Lehmann's bounds on two ¹A₁ levels of Li₂He⁶⁺ (isosceles triangle with apex angle 45°, R = 1 bohr)

Two electrons move in the continuum around fixed nuclei: Li(1) and Li(2) are each a distance R from He, at an angle of 45°, where R = 1. In atomic units Ĥ = h₁ + h₂ + 1/r₁₂, with h = −∇²/2 − 3/r_Li(1) − 2/r_He − 3/r_Li(2). Energies omit the nuclear repulsion, 9/0.7654 + 2·6/1 ≈ 23.759. The point group is C2v, with Li(1) at (0, 0.38, −0.23), He at (0, 0, 0.69) and Li(2) at (0, −0.38, −0.23). In the sector ¹A₁ (totally symmetric), the levels are E₀ ≤ E₁ ≤ …, with each multiplet counted once. Enclose the lowest few together.

Energy bounds are rounded outwards (lower ones and ρ down, upper ones up), and certified gaps are rounded up. The height above E₀ and its percentage come from the printed bounds.

The states of h below −2.65 are counted by the eigenvalues above 1 of its Birman–Schwinger kernel. Expanding that in 1518 Sturmians, with a bound on the rest, shows that eigenvalue number 14 is at most 0.947, so there are only 13: 6×a₁ + 3×b₂ + 3×b₁ + a₂. Gaussian orbitals |i⟩ approximate those, and 3×a₁ + 2×b₂ + 2×b₁ + a₂ more allow for correlation. Bounds on their residuals prove h ≥ Σ eᵢ|i⟩⟨i| − 2.65(1 − P), where P projects on all 21. These are the main ones used below, with their radius about the centre of charge, their mean inverse distance from each kind of centre (which shows where they sit) and their e:

orbital | √⟨r²⟩ | ⟨1/r_Li(1)⟩ | ⟨1/r_He⟩ | e
1a₁ | 0.578 | 2.33 | 1.16 | −11.481
1b₂ | 0.738 | 2.25 | 0.97 | −8.063
2a₁ | 0.876 | 1.19 | 2.29 | −7.092
3a₁ | 1.4 | 1.00 | 0.74 | −4.537
4a₁ | 1.3 | 0.96 | 0.98 | −3.849
5a₁ | 1.5 | 0.83 | 0.78 | −3.346
6a₁ | 1.9 | 0.64 | 0.83 | −3.146

Without repulsion a configuration has its bare energy, the sum of its e. A state with an electron outside P is only known to lie above −11.481 − 2.65 = −14.131, a ceiling on every bound from these orbitals. Bazley's projection restores part of the repulsion: by Cauchy–Schwarz, 1/r₁₂ is at least the operator that is (Q r₁₂ Q)⁻¹ on a set Q of configurations and 0 elsewhere, so that replacement lowers every level.

Alone in Q, a configuration is lifted by 1/⟨r₁₂⟩, which is less than its true ⟨1/r₁₂⟩, while the others stay at their bare energies. The lowest few are:

sector | configuration | bare | ⟨r₁₂⟩ | bare + 1/⟨r₁₂⟩ | ⟨1/r₁₂⟩
¹A₁ | (1a₁)² | −11.481 − 11.481 = −22.962 | 0.7159 | −21.57 | 1.83
¹A₁ | 1a₁ 2a₁ | −11.481 − 7.092 = −18.573 | 0.9546 | −17.53 | 1.36
¹A₁ | (1b₂)² | −8.063 − 8.063 = −16.126 | 0.9059 | −15.02 | 1.57
¹A₁ | 1a₁ 3a₁ | −11.481 − 4.537 = −16.018 | 1.333 | −15.27 | 1.04
¹A₁ | 1a₁ 4a₁ | −11.481 − 3.849 = −15.330 | 1.326 | −14.58 | 0.976
¹A₁ | 1a₁ 5a₁ | −11.481 − 3.346 = −14.827 | 1.502 | −14.16 | 0.837
¹A₁ | 1a₁ 6a₁ | −11.481 − 3.146 = −14.627 | 1.930 | −14.11 | 0.672

That projection supplies a ρ ≤ Eₙ. Take the lowest n Ritz functions ψ of K correlated Gaussians, with upper bounds λ and residuals r = (Ĥ − λ)ψ. If their matrix of (Ĥ − x)(Ĥ − ρ) has k negative eigenvalues, then at least k levels lie between x and ρ, so Eₙ₋ₖ > x. That is Lehmann's bound. Even with half its kinetic energy, h is certified to stay above −16.2. So with T the electrons' kinetic energy and any s > 0, Ĥ + c ≥ (T + s)/2 for c = 32.4 + s/2. Dividing the product by Ĥ + c gives a weighted bound, in which (ρ + c)μ takes the place of ‖r‖² when x is near λ, for a certified μ ≥ 2⟨r|(T + s)⁻¹|r⟩. For comparison, "one by one" estimates the gap from applying that to single functions from the top down, each taking as its ρ the better of the result for the level above and Bazley's bound on it.

¹A₁ has 9·10/2 (a₁⊗a₁) + 5·6/2 (b₂⊗b₂) + 5·6/2 (b₁⊗b₁) + 2·3/2 (a₂⊗a₂) = 78 configurations. With Q made from the lowest orbitals:

orbitals | size of Q | E₀ ≥ | E₁ ≥ | E₂ ≥
1 | 1 | −21.566 | −18.573 | −16.126
2 | 2 | −21.515 | −18.573 | −16.018
3 | 4 | −21.493 | −17.495 | −16.018
4 | 5 | −21.486 | −17.494 | −16.018
6 | 12 | −21.451 | −17.483 | −15.228
9 | 21 | −21.446 | −17.467 | −15.226
13 | 34 | −21.435 | −17.439 | −15.212
17 | 57 | −21.373 | −17.407 | −15.131
21 | 78 | −21.337 | −17.395 | −15.113

Take n = 2, ρ = −15.113, s = 5 and c = 34.9. In brackets is each Ritz value's gap to its weighted lower bound, with both rounded outwards:

K | λ₀ | λ₁ | seconds
8 | −21.114 (0.689) | −17.180 (1.718) | 0.2
16 | −21.213 (0.136) | −17.253 (0.677) | 0.4
32 | −21.226 (0.038) | −17.283 (0.152) | 1.0
64 | −21.2306 (0.0054) | −17.290 (0.022) | 2.9
128 | −21.23117 (0.00073) | −17.2911 (0.0029) | 10
256 | −21.231251 (0.000078) | −17.29123 (0.00036) | 40

At K = 256, the certified gaps compare with the estimates from the matrix's diagonal alone:

level | ‖r‖²/(ρ − λ) | unweighted gap | μ(ρ + c)/(ρ − λ) | weighted gap | one by one
E₀ | 0.946/6.118251 ≈ 0.15 | 0.16 | 2.38×10⁻⁵·19.787/6.118251 ≈ 7.7×10⁻⁵ | 0.000078 | 0.00011
E₁ | 0.751/2.17823 ≈ 0.34 | 0.35 | 3.86×10⁻⁵·19.787/2.17823 ≈ 0.00035 | 0.00036 | 0.00035

level | leading configurations (uncertified) | best enclosure | height above E₀
E₀ | (1a₁)² 98% | [−21.231329, −21.231251] | —
E₁ | 1a₁ 2a₁ 98% | [−17.29159, −17.29123] | [3.939661, 3.940099] (±0.0056%)